Five pairs in 10 random-matrix levels, with two bands

A grain has 10 twofold levels at ε₁, …, ε₁₀ = 0, 1.1, 1.9, 2, 4.1, 4.6, 4.7, 6.8, 7.5, 9. With b_i† creating a pair in level i and n_i = b_i†b_i = 0 or 1, H = Σ 2ε_i n_i − Σ G_ij b_i†b_j, where G_ij = 0.5 among odd levels, 0.25 among even ones and −0.3 between the two. Bound the lowest energy E of 10 electrons that are all paired (252 states).

Bounds are rounded outwards (lower ones down, upper ones up). Gaps come from the printed numbers.

The best single filling of five levels gives E ≤ 18.2 − 2 = 16.2. Second-order perturbation theory lowers that by 0.5²/1.2 + 0.3²/1.25 + 0.5²/5.6 + 0.5²/6.8 + … (25 terms) ≈ 0.592, to 15.608, which the bounds below show to be over E. ⟨H⟩ is linear in the positive matrix P_ij = ⟨b_i†b_j⟩ of trace 5, and a single pair's energies are ≥ −0.82, 1.83, 3.19, 3.90, …, so E ≥ 5·(−0.82) = −4.10. Yang's cap of 5·6/10 = 3 on P's eigenvalues gives E ≥ 3·(−0.82) + 2·1.83 ≥ 1.20.

Projected BCS gives E ≤ 15.290 and diagonalization gives E ≤ 15.256, a gain of 0.944 on the single filling, and gaps are shares of that. Minimizing ⟨H⟩ under more and more conditions that every state obeys (⪰ 0 marks a Gram matrix) gives lower bounds:
(1) P ⪰ 0, ⟨n_i⟩ ≤ 1 and Σ⟨n_i⟩ = 5 (55 moments, 30 ms): E ≥ 6.062, gap 974%. This optimum has |P(1,2)| = 1.00, above √((1 − ⟨n₁⟩)(1 − ⟨n₂⟩)) = √((1 − 1.00)(1 − 1.00)), which (2) forbids.
(2) Holes, ⟨b_i b_j†⟩ ⪰ 0 (55 moments, 30 ms): E ≥ 15.121, gap 14%.
(3) Positive density matrices for all 45 sets of two levels (100 moments, 0.1 s): E ≥ 15.121, no gain to these digits.
(4) ⟨n_i n_j⟩ ⪰ 0 and Σ_j ⟨n_i n_j⟩ = 5⟨n_i⟩ (100 moments, 0.1 s): E ≥ 15.228, gap 3.0%.
(5) The 20 matrices ⟨m b_i†b_j + (1 − m) b_j b_i†⟩ ⪰ 0, with m = n_k or 1 − n_k and i, j ≠ k (100 moments, 0.2 s): E ≥ 15.228, no gain to these digits.
(6) Both halves of (5) separately, with Σ_(k≠i,j) ⟨n_k b_i†b_j⟩ = 4 P_ij for i ≠ j (460 moments, 0.4 s): E ≥ 15.236, gap 2.1%.
At (5), dropping (2) gives 15.202, (3) gives 15.121 and (4) gives 15.198.

Some of the moments at some of these optima (uncertified), beside the trial states':
optimum | (1) | (2) | (4) | (6) | projected BCS | diagonalization
⟨n₁⟩ | 1.00 | 0.97 | 0.98 | 0.98 | 0.98 | 0.98
⟨n₂⟩ | 1.00 | 0.98 | 0.99 | 0.99 | 0.99 | 0.99
⟨n₃⟩ | 1.00 | 0.93 | 0.96 | 0.96 | 0.96 | 0.96
⟨n₄⟩ | 1.00 | 0.95 | 0.97 | 0.97 | 0.98 | 0.98
⟨n₅⟩ | 0.48 | 0.66 | 0.70 | 0.70 | 0.71 | 0.70
⟨n₆⟩ | 0.13 | 0.17 | 0.13 | 0.13 | 0.13 | 0.13
⟨n₇⟩ | 0.27 | 0.28 | 0.21 | 0.21 | 0.21 | 0.21
⟨n₈⟩ | 0.04 | 0.02 | 0.02 | 0.02 | 0.02 | 0.02
⟨n₉⟩ | 0.06 | 0.03 | 0.03 | 0.03 | 0.02 | 0.02
⟨n₁₀⟩ | 0.02 | 0.01 | 0.01 | 0.01 | 0.01 | 0.01
P(5,1) | 0.69 | 0.09 | 0.06 | 0.06 | 0.06 | 0.06
P(5,4) | −0.69 | −0.12 | −0.07 | −0.08 | −0.08 | −0.07
P(5,6) | −0.25 | −0.31 | −0.27 | −0.27 | −0.26 | −0.27
P(5,7) | 0.36 | 0.41 | 0.35 | 0.34 | 0.33 | 0.34
P(5,10) | −0.09 | −0.06 | −0.05 | −0.05 | −0.06 | −0.05
P's top eigenvalue | 5.00 | 1.56 | 1.35 | 1.35 | 1.33 | 1.33

In all, E is 15.236 to 15.256, with the lower bound from step (6), whose own certificate isn't printed. Other sectors are bounded by separate runs of step (6) and of the trial states. A single electron added to level 6 blocks it and brings ε = 4.6, for an energy of 20.133 to 20.141, while 5 pairs have 15.236 to 15.256 and 6 have 23.946 to 23.965. The first minus the mean of the other two, an odd–even difference, is 0.522 to 0.550, so an unpaired electron in this level costs energy.